A moment bootstrap for the spinless t–V model on a chain with hexagons and five sites per cell at n = 1/2

Spinless fermions move on an infinite one-dimensional lattice with sites A, B, C, D and E in each cell. Each cell's bonds, with the far end's cell offset in brackets, are of two types:
  α: A–B, C–D(1)
  β: B–E, C–E, D–E, A–E(1)
Coordination numbers are 2 for A, B, C and D, and 4 for E.

  H = Σ_bonds [−t T_ij + V q_i q_j],

with T_ij = c†_i c_j + h.c. and q_i = n_i − ½. Here t = 1 and V = 0.5. There are n = 1/2 fermions per site, or 5/2 per cell, and e is the ground-state energy per site. Which families of operators raise the lower bound on e most?

Bounds on e are rounded outwards (lower ones down, upper ones up), and a tiny safety margin can shift even round values. Gaps and percentages come from the rounded bounds.

For any operators O_a, the matrix ⟨O_a† O_b⟩ is positive semidefinite. The expectation values (moments) of a ground state averaged over the symmetries of H, particle–hole included, obey this. So the least energy of all symmetric moments that do, and that have the given density, is a lower bound, which a sum of squares certifies. Sites are named by position, so B1 is site B of cell 1. The equations of motion
  [c(A0), H] = −[c(B0) + c(E1)] + 0.5 [q(B0) + q(E1)] c(A0),
  [c(E1), H] = −[c(A0) + c(B1) + c(C1) + c(D1)] + 0.5 [q(A0) + q(B1) + q(C1) + q(D1)] c(E1)
suggest which O to try.

Positive density matrices on single bonds, kept throughout, give e ≥ −1.35001. At that optimum the amplitudes g = ⟨c†_i c_j⟩ around site E have Σg² = 4 × 0.500² ≈ 1.000, above Pauli's limit ⟨n⟩(1 − ⟨n⟩) = 0.500 × 0.500 ≈ 0.250. Operators are taken from windows: those of radius 0 to 15, counted in bonds, around the sites A0 B0 C0 E0 B1 C1 D1 E1 hold 8, 12, 15, 18, …, 55 and 58 sites. Taking as O every c_i and c†_i in the largest window gives −0.84091. With windows of radius 0, 1, 2, 3, 5, 8, 12 and 15 this bound is −0.86232, −0.85200, −0.84824, −0.84564, −0.84318, −0.84181, −0.84117 and −0.84091.

Upper bounds come from trial states. Uncorrelated sites, filled at random, have energy 0. A Hartree–Fock state with about equal densities on equivalent sites gives e ≤ −0.74328. Matrix-product states of bond dimension 16, 40 and 100 give e ≤ −0.74572, −0.74617 and −0.74620. A gap is the distance from a lower bound to −0.74620, relative to the energy 0.74620 gained over the uncorrelated sites.

Each round now tries every remaining family and keeps the best. One-site operators fill the window of radius 7, and the others that of radius 6, which has 32 bonds. Here a pair i, j is a bond; a triple i, j, k is any three connected sites; l is two bonds from i. Adjoints are included. The 6-site ρ is the density matrix of the sites A0 B0 C0 E0 D1 E1. A ground state also has ⟨[H, O]⟩ = 0, which is tried for number-conserving O of low degree whose equation needs no new moments. Trials above a size limit were skipped. Each entry is the rise of the rounded lower bound, in percent of the distance 0.09471 from −0.84091 to the upper bound, and 0 stands for anything under 0.05.
family | new moments at first | round 1 | round 2 | round 3
{n_i, c†_i c_j} | 168 | 72.0 | 0.4 | 0
c_i c_j | 60 | 0 | 0 | 0
q_i c_j | 222 | 94.5 | kept | kept
c†_i c_j c_k | 839 | 0 | not tried | not tried
q_i q_j c_k | 865 | 85.0 | not tried | not tried
c†_i c_l | 289 | 0 | 0 | 0
q_i c_l | 455 | 0 | 2.5 | kept
6-site ρ | 84 | 76.7 | 1.2 | 0.3
⟨[H, O]⟩ = 0 | 0 | no equations | 0 | 0.1
Once q_i c_j is in, the gain from q_i c_l grows from 0% to 2.5%. Most of what 6-site ρ offered in round 1 is also supplied by q_i c_j. Most of what {n_i, c†_i c_j} offered in round 1 is also supplied by q_i c_j.

In the ladder each row adds to those above it. The last columns are some uncertified means at one optimum. Sums and limits use their unrounded values.
added | moments | largest matrix | seconds for this solve alone | lower bound | gap | T_ij on α | q_i q_j on α | T_ij on β | q_i q_j on β | Σg² | Pauli's limit
bonds only | 4 | 2 | <0.1 | −1.35001 | 81% | 1.000 | −0.250 | 1.000 | −0.250 | 1.000 | 0.250
c_i | 53 | 58 | <0.1 | −0.84091 | 13% | 0.783 | −0.250 | 0.472 | −0.250 | 0.223 | 0.250
q_i c_j | 275 | 122 | 0.4 | −0.75138 | 0.69% | 0.788 | −0.171 | 0.462 | −0.082 | 0.213 | 0.250
q_i c_l | 989 | 224 | 3 | −0.74902 | 0.38% | 0.788 | −0.168 | 0.464 | −0.073 | 0.215 | 0.250
6-site ρ | 1045 | 224 | 4 | −0.74874 | 0.34% | 0.788 | −0.167 | 0.464 | −0.072 | 0.215 | 0.250

From the bound −0.74874 after round 3, leaving out c_i costs 0.03644; q_i c_j costs 0.01113; q_i c_l costs 0.00151; 6-site ρ costs 0.00028.

Result: −0.74874 ≤ e ≤ −0.74620, a gap of 0.34%.